Weighted clusters for the transverse-field Ising ferromagnet on a bond-depleted face-centred cubic lattice, J = (−1, −0.5, −0.4, −0.4), h = 7

Spins 1/2 with Pauli matrices X, Y, Z sit on an infinite face-centred cubic lattice with 1/12 of its bonds removed. Its 3D cell has four sites (A1, A2, B, C), and C(1,0,0) is C shifted by (1,0,0) cells. Each cell's 22 bonds form four symmetry classes:
class 1, J₁ = −1: A1–C, A1–C(1,0,0), A1–C(0,−1,0), A1–C(1,−1,0), A2–C, A2–C(−1,0,0), A2–C(0,−1,0), A2–C(−1,−1,0) (making sheets)
class 2, J₂ = −0.5: A1–B, A1–B(1,0,0), A1–B(0,1,0), A1–B(1,1,0), A2–B(0,0,−1), A2–B(−1,0,−1), A2–B(0,1,−1), A2–B(−1,1,−1) (making sheets)
class 3, J₃ = −0.4: A1–A1(1,0,0), A1–A1(0,1,0), A2–A2(1,0,0), A2–A2(0,1,0) (making sheets)
class 4, J₄ = −0.4: B–B(1,0,0), B–B(0,1,0) (making sheets)
H = Σ J ZᵢZⱼ − h Σ Xᵢ counts each bond once, with h = 7. Bound the ground-state energy per site, e.

Bounds are rounded outwards (lower ones down, upper ones up). Gaps and percentages come from the printed numbers.

Let z₁, z₂, z₃, z₄ be the means of ⟨ZZ⟩ over each class and x(A), x(B), x(C) those of ⟨X⟩ over each letter's sites. Then e = −2z₁ − z₂ − 0.4 z₃ − 0.2 z₄ − 3.5 x(A) − 1.75 x(B) − 1.75 x(C). A site's X term anticommutes with its half of its bonds, of norm 3.8 at an A site, 2.8 at a B site and 4 at a C site. Their squares add, so e ≥ −(1/2)√(7² + 3.8²) − (1/4)√(7² + 2.8²) − (1/4)√(7² + 4²) ≥ −7.8829.

Any state bounds e from above. These repeat a unit along the given cell vectors, perhaps with commuting or disjoint gates on top, so that interval arithmetic can evaluate them on the infinite lattice.
optimized unit | repeated by | e ≤
four unentangled spins | (1,0,0) (0,1,0) (0,0,1) | −7.0076
four spins with 22 commuting gates exp(−iθSᶻSᶻ), one a bond, in local axes | (1,0,0) (0,1,0) (0,0,1) | −7.1064
one 16-site cluster | (2,0,0) (1,0,−1) (1,−2,0) | −7.0607
one 16-site cluster joined by four 4-site gates | (2,0,0) (1,0,−1) (0,2,0) | −7.0892

For Anderson's cluster bound, spread one cell's total couplings, −8 for z₁, −4 for z₂, −1.6 for z₃, −0.8 for z₄, −14 for x(A), −7 for x(B) and −7 for x(C), over the matching terms in a cluster, to make an operator W. Averaged over its symmetry copies, ⟨W⟩ = 4e in the ground state, so e ≥ λ/4 for its lowest eigenvalue λ. The weights can be tuned, and other terms added with weights that cancel over equivalent places, since neither changes that average. These are five of 37 clusters tried with tuned weights, each the best trade-off of bound and simplicity in its size range, except IV, picked as a weaker contrast:
I, a triangle with four of its 22 neighbours: A1, B, A1(0,−1,0), B(1,0,0), C(0,−1,0), A1(−1,0,0), A1(−1,−1,0)
II, a triangle with six of its 21 neighbours: A1, C, A1(0,1,0), B(0,1,0), B(1,1,0), A1(−1,0,0), A1(−1,1,0), C(0,1,0), C(0,−1,0)
III, a tetrahedron with six of its 24 neighbours: A1, B, A1(0,−1,0), B(1,0,0), C(0,−1,0), C(1,−1,0), A1(1,0,0), A1(−1,0,0), A1(1,−1,0), A1(−1,−1,0)
IV, a class-3 square with six of its 26 neighbours: A1, A1(1,0,0), A1(1,1,0), A1(0,1,0), B(1,1,0), C(1,0,0), B(1,0,0), B(0,1,0), B(2,1,0), B(1,2,0)
V, a triangle with nine of its 21 neighbours: A1, C, A1(0,1,0), B(0,1,0), B(1,1,0), C(1,0,0), A1(−1,0,0), A1(−1,1,0), A2(1,0,0), A2(1,1,0), C(0,1,0), C(0,−1,0)

The table has certified lower bounds on e, with the number of free weights in brackets. The gap is from a row's best bound to the best trial state's energy, relative to that energy's magnitude, 7.1064.
cluster | sites | bonds by class | equal weights | tuned weights | added pair terms | added three-site terms | gap | seconds
I | 7 | 4+6+4+1 | −7.3439 | −7.3323 (7) | −7.3323 (17) | −7.3322 (68) | 3.2% | 0.4
II | 9 | 8+6+4+1 | −7.3190 | −7.2775 (10) | −7.2709 (30) | −7.2708 (148) | 2.3% | 5
III | 10 | 8+8+7+1 | −7.3099 | −7.2639 (5) | −7.2578 (13) | −7.2577 (57) | 2.1% | 2
IV | 10 | 4+12+4+4 | −7.3171 | −7.3036 (2) | −7.3029 (4) | −7.3029 (11) | 2.8% | 0.5
V | 12 | 16+6+5+1 | −7.2789 | −7.2274 (17) | −7.2173 (68) | not run | 1.6% | 26
On V, tuned weights close 30% of the gap from −7.2789 and added pair terms 5.9%. The 9 sites of II beat the 10 of IV by 0.0321.

Number the sites of III from 1 to 10. Each row's terms share its weight evenly.
for | terms | equal weight | mean in a ground state of that W | tuned weight
z₁ | 1–5, 1–6, 3–5, 3–6 | −4 | 0.263 | −6
z₁ | 5–8, 5–10, 6–7, 6–9 | −4 | 0.234 | −2
z₂ | 1–2, 1–4, 2–3, 3–4 | −2 | 0.180 | −3
z₂ | 2–8, 2–10, 4–7, 4–9 | −2 | 0.145 | −1
z₃ | 1–3 | −8/35 | 0.246 | −0.5
z₃ | 1–7, 1–8, 3–9, 3–10 | −32/35 | 0.166 | −1.3
z₃ | 7–9, 8–10 | −16/35 | 0.147 | 0.2
z₄ | 2–4 | −0.8 | 0.167 | −0.8
x(A) | 1, 3 | −14/3 | 0.904 | −12.9
x(A) | 7, 8, 9, 10 | −28/3 | 0.956 | −1.1
x(B) | 2, 4 | −7 | 0.956 | −7
x(C) | 5, 6 | −7 | 0.908 | −7
Equal weights let x(A) be 0.904 on site 1 but 0.956 on the equivalent site 7. Tuning gives these two terms the weights −6.5 and −0.28, and both means become 0.940 in a mixture of the tuned W's lowest states. With these rounded weights, interval Cholesky factorization proves W ≥ −29.0556, so e ≥ −7.2639.

That optimum still tells apart operators that the lattice makes equivalent. Added terms equalize the set below, the best of up to four tried, using two of the eight further free weights.
added terms | mean beforehand | weight
Y₁Y₃ | −0.048 | 3.4
Y₁Y₇, Y₃Y₉, Y₁Y₈, Y₃Y₁₀ | −0.058 | −3.5
Y₇Y₉, Y₈Y₁₀ | −0.047 | 0.1
The twelve earlier weights are now −6.3, −1.7, −3.2, −0.8, 3.1, −4.9, 0.2, −0.8, −10.8, −3.2, −7, −7. With this rounding, W ≥ −29.0377, so e ≥ −7.2595, a gain of 0.0044. The table's −7.2578 comes from a separate certificate, with all 13 free weights tuned to seven decimals.

The best lower bound is the table's entry for V with added pair terms, whose certificate isn't printed. So −7.2173 ≤ e ≤ −7.1064, which is 0.0988 to 0.2097 below the unentangled state's −7.0076. Quantum Monte Carlo on 1600 sites at temperature 1/10 gives an uncertified −7.1189 ± 0.0025, 89% of the way from the lower bound to the upper.
uncertified mean | optimum of cluster V | best trial state | difference × coefficient in e
z₁ | 0.1771 | 0.0757 | 0.2028
z₂ | 0.1425 | 0.0424 | 0.1001
z₃ | 0.1603 | 0.0475 | 0.0451
z₄ | 0.1707 | 0.0371 | 0.0267
x(A) | 0.9424 | 0.9827 | −0.1411
x(B) | 0.9611 | 0.9914 | −0.0530
x(C) | 0.9383 | 0.9783 | −0.0700
The last column adds up to 0.1106, which differs from cluster V's gap of 0.1109 owing to rounding.

Retuning cluster III, without added terms, at other values of h gives these bounds, beside some of its uncertified means:
h | e ≥ | x(A) | x(B) | x(C)
1 | −3.6710 | 0.13 | 0.18 | 0.13
3 | −4.2457 | 0.42 | 0.53 | 0.40
5 | −5.4852 | 0.79 | 0.85 | 0.76
9 | −9.1848 | 0.97 | 0.98 | 0.96
11 | −11.1437 | 0.98 | 0.99 | 0.98
15 | −15.1004 | 0.99 | 1.00 | 0.99
Used as a trial state at another h, the original ground state has energy e + (−0.5 x(A) − 0.25 x(B) − 0.25 x(C))(h − 7), which can't be below that row's bound. Since e ≤ −7.1064, h = 5 gives 0.5 x(A) + 0.25 x(B) + 0.25 x(C) ≥ (−5.4852 + 7.1064)/2 ≥ 0.810.